Grand potential of free fermions on a three-dimensional net with coordination 3, 4, 7 and 8 at T = 1

The infinite net has sites A, B, C and D in each cell (r₁,r₂,r₃). The bonds are A–A(0,0,1), A–C, A–D, A–D(1,0,0), A–D(0,0,−1), A–D(1,0,−1), B–D, B–D(0,−1,0), B–D(0,0,−1), C–C(0,0,1), C–D(0,−1,0) and their translates, where a bare letter means cell 0. Spinless fermions hop with the one-particle matrix h, whose elements are −1 on every bond, with site energies 2 measured from the chemical potential. With Boltzmann's constant 1, bound W = 1 − T ln 2 − Ω, where Ω is the grand potential per site.

Bounds are rounded outwards (lower ones down, upper ones up), and the gaps between them come from the printed numbers.

Over h's eigenvalues ε, Ω = ⟨ε⟩/2 − T⟨ln 2cosh(ε/2T)⟩. So W is the mean of g(x) = ln cosh((1/2)√x) over the spectrum of x = h². As a sum of T ln(1 + x/ν²) over Matsubara frequencies ν, g has derivatives of alternating sign. The absolute entries of h map the site weights (2, 1, 1, 2) to (17, 8, 8, 16), at most 17/2 times as much, so x ≤ 289/4.

Summing the squares in a row of hᵏ gives the diagonal of h²ᵏ.
At A, h²: 2² + 7×1² = 11; h⁴: 11² + 4² + 4×3² + 8×2² + 23×1² = 228; h⁶: 42² + 24² + 4×23² + 2×14² + 3×10² + 9² + 2×8² + 4×5² + 9×4² + 8×3² + 19×2² + 42×1² = 5791.
At B, h²: 2² + 3×1² = 7; h⁴: 7² + 3×4² + 2×2² + 17×1² = 122; h⁶: 26² + 2×24² + 22² + 10² + 9² + 6×6² + 6×5² + 7×4² + 6×3² + 6×2² + 30×1² = 3079.
At C, h²: 2² + 4×1² = 8; h⁴: 8² + 4×4² + 2×2² + 15×1² = 151; h⁶: 32² + 24² + 23² + 2×20² + 2×10² + 2×6² + 2×5² + 7×4² + 6×3² + 15×2² + 30×1² = 3507.
At D, h²: 2² + 8×1² = 12; h⁴: 12² + 4×4² + 6×3² + 2×2² + 19×1² = 289; h⁶: 52² + 2×24² + 5×23² + 22² + 2×13² + 2×10² + 4×5² + 9×4² + 16×3² + 14×2² + 46×1² = 8013.

For k = 0, 1, …, the moments mₖ = ⟨xᵏ⟩ begin 1, 19/2, 395/2, 10195/2, 288107/2, 8588639/2, 266434577/2, 8545713517/2. The means of (289/4 − x)xᵏ begin 251/4, 3911/8, 73375/8, 1793927/8, 48908367/8, 1416378363/8.

A Gauss, Radau or Lobatto rule replaces the spectrum by a few weighted nodes with the same moments up to order K, fixing none, one or both ends of x's range as nodes. The others are the roots of a polynomial that is orthogonal under the weight which vanishes at those ends. The rule integrates a Hermite interpolant of g, whose remainder has one sign, so rules with a node at 0 give lower bounds and the others upper bounds.
K = 1: Lobatto gives (251/289) g(0) + (38/289) g(289/4), so W ≥ 0.467.
   Gauss gives g(19/2), so W ≤ 0.893.
K = 2: Radau gives (429/790) g(0) + (361/790) g(395/19), so W ≥ 0.729.
   Radau gives 0.9735 g(3911/502) + 0.02652 g(289/4) ≈ 0.7418 + 0.0943, so W ≤ 0.837.
K = 3: Lobatto gives 0.5079 g(0) + 0.48716 g(18.761) + 0.004986 g(289/4) ≈ 0 + 0.7237 + 0.0177, so W ≥ 0.741.
   Gauss, from the roots of 143x² − 4295x + 12560, gives 0.7351 g(3.283) + 0.2649 g(26.75) ≈ 0.268 + 0.503, so W ≤ 0.771.
K = 4: Radau, from the roots of 785x² − 30146x + 205505, gives 0.3608 g(0) + 0.45366 g(8.8621) + 0.1855 g(29.54) ≈ 0 + 0.3833 + 0.3763, so W ≥ 0.7596.
   Radau, from the roots of x² − 28.4879x + 75.7792, gives 0.71208 g(2.9696) + 0.287104 g(25.5183) + 0.0008167 g(289/4) ≈ 0.23692 + 0.52799 + 0.00291, so W ≤ 0.7679.
K = 5: Lobatto, from the roots of x² − 36.5475x + 226.986, gives 0.3383 g(0) + 0.45652 g(7.9324) + 0.204994 g(28.6151) + 0.0001763 g(289/4) ≈ 0 + 0.35297 + 0.40717 + 0.00063, so W ≥ 0.7607.
   Gauss, from the roots of 593244x³ − 29701253x² + 363122321x − 607725872, gives 0.60529 g(1.9823) + 0.273357 g(16.2170) + 0.12135 g(31.866) ≈ 0.13902 + 0.36576 + 0.25883, so W ≤ 0.7637.

Gaps are relative to the last row's midpoint, W ≈ 0.763, and some odd K are skipped.
K | W ≥ | W ≤ | gap/W
6 | 0.7622 | 0.7633 | 0.14%
7 | 0.76233 | 0.76267 | 0.045%
8 | 0.76251 | 0.76264 | 0.017%
10 | 0.762545 | 0.762561 | 0.0021%
12 | 0.7625500 | 0.7625520 | 0.00026%
13 | 0.76255026 | 0.76255099 | 9.6×10⁻⁵%
These rules and 14 exact moments took 0.7 s. The high-temperature series begins with about 1.188 − 1.029 + 1.770 − 3.796 ≈ −1.867, with growing terms from the second on. At K = 8, knowing only x ≤ 289/2 gives W ≤ 0.76265, and having no ceiling W ≤ 0.76267, which multiply the gap by 1.1 and 1.2.

Now reverse the hopping's sign on the B–D(0,−1,0) bonds.
At A, h²: 2² + 7×1² = 11; h⁴: 11² + 4² + 4×3² + 8×2² + 23×1² = 228; h⁶: 42² + 24² + 4×23² + 2×14² + 11² + 3×10² + 3×8² + 4×5² + 8×4² + 6×3² + 19×2² + 44×1² = 5863.
At B, h²: 2² + 3×1² = 7; h⁴: 7² + 3×4² + 2×2² + 17×1² = 122; h⁶: 26² + 2×24² + 22² + 11² + 10² + 8² + 6×6² + 6×5² + 6×4² + 6×3² + 4×2² + 30×1² = 3159.
At C, h²: 2² + 4×1² = 8; h⁴: 8² + 4×4² + 2×2² + 15×1² = 151; h⁶: 32² + 24² + 23² + 2×20² + 2×10² + 8² + 2×6² + 4×5² + 6×4² + 4×3² + 13×2² + 30×1² = 3579.
At D, h²: 2² + 8×1² = 12; h⁴: 12² + 4×4² + 6×3² + 2×2² + 19×1² = 289; h⁶: 52² + 2×24² + 5×23² + 22² + 2×13² + 2×10² + 8² + 4×7² + 2×5² + 8×4² + 12×3² + 14×2² + 48×1² = 8173.
The moments become 1, 19/2, 395/2, 10387/2, 303723/2, 9479279/2, …, first differing at m₃. With the same K for both models, it takes K = 6 to prove that this lowers Ω, by W ≥ 0.7638 against the old bound, W ≤ 0.7633.